H at 2 bohr from a hard wall: a lower bound from the local energy, built term by term

An electron is kept in z > 0 by a hard wall, and is at distance b from a nucleus B of charge 1, fixed on the z axis at z = 2. Its distance from B's mirror image A is a. E is the ground-state energy. In atomic units
  H = −∇²/2 + V, with V = −1/b.
A large variational calculation gives E ≈ −0.460870 (computed), and the continuum starts at 0. The task is to prove a lower bound without a basis set.

Use the prolate spheroidal coordinates λ = (a + b)/4 and μ = (a − b)/4, and let p = λ² − μ², so that λ ≥ 1, 0 ≤ μ ≤ 1 and V = −λ/(2p) − μ/(2p). The lowest state is unique and has no nodes, so it is a function of λ and μ. With Δ = ∇²,
  |∇λ|² = (λ² − 1)/(4p), |∇μ|² = (1 − μ²)/(4p), ∇λ·∇μ = 0, Δλ = λ/(2p), Δμ = −μ/(2p).

The local energy of φ = exp(−S) is
  W = Hφ/φ = V + ΔS/2 − |∇S|²/2.
For any state ψ of this form, integration by parts gives ⟨ψ|H − W|ψ⟩ = ∫|∇ψ − ψ∇φ/φ|²/2 ≥ 0, so E ≥ inf W (Barta's inequality). Here S must be finite inside the region. It may have cusps, but no kink across a surface, which would add a delta function to W. W is concave in the coefficients of S, so optimizing them is a convex problem with one constraint for each configuration, and only a few constraints are active. Adding a multiple of f to S changes W at the rate Δf/2 − ∇S·∇f. It can raise the best bound by at most its coefficient times the sum of these rates, weighted by the active constraints' Lagrange multipliers. Limits are for ε → 0⁺. Where W diverges, the constraint is that its leading coefficient is not negative, and the rates are those of that coefficient. The rates use the printed coefficients. Multipliers and optimized values are only computed. The multipliers add up to 1, apart from those where W diverges, and negligible ones are left out. “Proved” means that W ≥ the bound, with its denominators cleared, was verified rigorously for all configurations by Bernstein subdivision. Proved bounds are rounded down, and the gaps and their percentages come from the bounds and E as printed.

Start with S = αλ + βμ + γ ln(λμ), for which
  W = −γ(λ² − 1)/(8λ²p) − γ(1 − μ²)/(8μ²p) + (α − 2)λ/(4p) − (β + 2)μ/(4p) − (γ/λ + α)²(λ² − 1)/(8p) − (1 − μ²)(γ/μ + β)²/(8p).
With γ = 0, β = −2 and α = 2, E ≥ −0.5 is proved, which leaves a gap of 0.039 to the computed E.
W is then constant, so every configuration is active.

Each new term comes from a scan of simple ones, with constants sized from the variational wave function. Every candidate in turn is added, with all the coefficients roughly optimized, and one is picked by how much of the gap it closes, with a penalty for a long Δf. The other candidates shown are sampled afterwards, favouring those that gain, but leaving out any that beat it or nearly tie. Pairs of the candidates shown are tried too, though some may be skipped. A pair is kept only if it looks clearly better than those tried that include the term picked and have no tiny coefficient. The search also tries dropping a term that it added earlier, or changing any constant in it. These tries are reported only when they are adopted.

Round 1. About 40 candidates are tried for a term δf, including these:
  f = λ², Δf = (3λ² − 1)/(2p). It makes ε²W → −δ²/2 at λ = 1/ε + 1, μ = 1, so δ = 0.
  f = 1/λ, Δf = −1/(2λ³p).
  f = ln(1 + λ + μ), Δf = (2(λ − μ)/(1 + λ + μ) + (μ² − λ²)/(1 + λ + μ)²)/(4p).
  f = ln(λ), Δf = (1/λ² + 1)/(4p).
  f = ln(0.5 + λ), Δf = (2λ/(0.5 + λ) − (λ² − 1)/(0.5 + λ)²)/(4p).
  f = λμ, Δf = 0.
With all the coefficients optimized again:
  f | best δ | bound
  1/λ | −0.18 | −0.498
  ln(1 + λ + μ) | no gain (meaning under about 1% of what is left to gain)
  ln(λ) | 0.35 | −0.487
  ln(0.5 + λ) | 0.67 | −0.489
  λμ | no gain
Keep ln(λ), so that S = αλ + βμ + γ ln(λμ) + δ ln(λ).
With δ = 0.35, γ = −0.35, β = −1.682 and α = 1.97, E ≥ −0.488 is proved, which leaves a gap of 0.027.
At the optimum, the active constraints are:
  (1) λ = 1.46, μ = 0.4 (2.1 from B): multiplier 0.69
  (2) λ = 1.5, μ = 1 (on the axis, 1.0 from B): multiplier 0.28
  (3) λ = 1, μ = 0.4 (between A and B, 1.2 from B): multiplier 0.03
  (4) λ = 1 + ε, μ = 1 (at B): εW → α/8 − β/8 + δ/8 − 1/2, multiplier 0.89
Constraint (2) lies on μ = 1, where
  W = −(γ + δ)/(8λ²) − (β − δ + 2)/(4(λ² − 1)) + (α − 2)λ/(4(λ² − 1)) − (γ/λ + δ/λ + α)²/8.

Round 2. About 30 candidates are tried for a term ηf, including these:
  f = 1/λ.
  f = ln(0.2 + μ²), Δf = (2(1 − 3μ²)/(0.2 + μ²) + 4(μ⁴ − μ²)/(0.2 + μ²)²)/(4p).
  f = 1/(1.5 + μ), Δf = (2μ/(1.5 + μ)² + 2(1 − μ²)/(1.5 + μ)³)/(4p).
  f = μ⁵, Δf = 5(2μ³ − 3μ⁵)/(2p).
With all the coefficients optimized again:
  f | rates at (1), (2), (3), (4) | weighted sum | best η | bound
  1/λ | 0.0919, 0.160, −0.298, −0.125 | −0.012 | no gain
  ln(0.2 + μ²) | 0.53, −0.33, 1.2, −0.21 | 0.12 | 0.28 | −0.4652
  1/(1.5 + μ) | −0.046, 0.032, −0.11, 0.02 | −0.0083 | −4.6 | −0.4624
  μ⁵ | 0.097, −1, 0.23, −0.63 | −0.77 | −0.031 | −0.4747
Keep 1/(1.5 + μ), so that S = αλ + βμ + γ ln(λμ) + δ ln(λ) + η/(1.5 + μ).
With η = −4.63, δ = 0.988, γ = −1, β = −1.838 and α = 1.915, E ≥ −0.46239 is proved, which leaves a gap of 0.0015.
At the optimum, the active constraints are:
  (1) λ = 1.49, μ = 0.59 (1.8 from B): multiplier 0.93
  (2) λ = 1.5, μ = 1 (on the axis, 1.0 from B): multiplier 0.07
  (3) λ = 1 + ε, μ = 1 (at B): εW → α/8 − β/8 + δ/8 + η/50 − 1/2, multiplier 0.92
  (4) λ = 1, μ = ε (at the wall, between A and B, 2.0 from B): ε²W → −γ²/8 − γ/8, multiplier 0.22

Round 3. About 25 candidates are tried for a term ζf, including these:
  f = 1/λ², Δf = (1/λ² − 3/λ⁴)/(2p).
  f = μ/λ, Δf = −(μ/λ³ + μ/λ)/(2p).
  f = ln(2 − μ²), Δf = (2(3μ² − 1)/(2 − μ²) + 4(μ⁴ − μ²)/(2 − μ²)²)/(4p).
  f = ln(1.3 − μ²), Δf = (2(3μ² − 1)/(1.3 − μ²) + 4(μ⁴ − μ²)/(1.3 − μ²)²)/(4p).
  f = μ⁵.
With all the coefficients optimized again:
  f | rates at (1), (2), (3), (4) | weighted sum | best ζ | bound
  1/λ² | 0.17, 0.25, −0.25, 0 | −0.054 | −0.0016 | −0.46228
  μ/λ | 0.15, 0.019, −0.25, 0 | −0.089 | no gain
  ln(2 − μ²) | −0.17, 0.4, 0.25, 0 | 0.10 | 0.011 | −0.46188
  ln(1.3 − μ²) | −0.33, 1.3, 0.83, 0 | 0.55 | 0.0016 | −0.46205
  μ⁵ | 0.26, −1, −0.63, 0 | −0.41 | −0.0027 | −0.46184
Keep μ⁵, so that S = αλ + βμ + γ ln(λμ) + δ ln(λ) + η/(1.5 + μ) + ζμ⁵.
With ζ = −0.003, η = −4.4, δ = 0.988, γ = −1, β = −1.791 and α = 1.9136, E ≥ −0.46188 is proved, which leaves a gap of 0.0010.

So far, S = 1.9136λ − 1.791μ − ln(λμ) + 0.988 ln(λ) − 4.4/(1.5 + μ) − 0.003μ⁵
gives E ≥ −0.46188. The gap is 2.6% of the first one, and 0.22% of the binding energy. Optimized, all the terms give −0.46184, and leaving out one that was added earlier would give:
  without ln(λ): −0.500
  without 1/(1.5 + μ): −0.4747

The search went further. Those steps are left out, as each gained little or was not proved, but they did lead to a better bound. The best one proved is E ≥ −0.46173, which leaves a gap of 0.00086, and comes from
  S = 1.9132λ − 1.788μ − ln(λμ) + 0.988 ln(λ) − 4.38/(1.5 + μ) − 0.005μ⁵ − 0.002 ln(1.3 − μ²).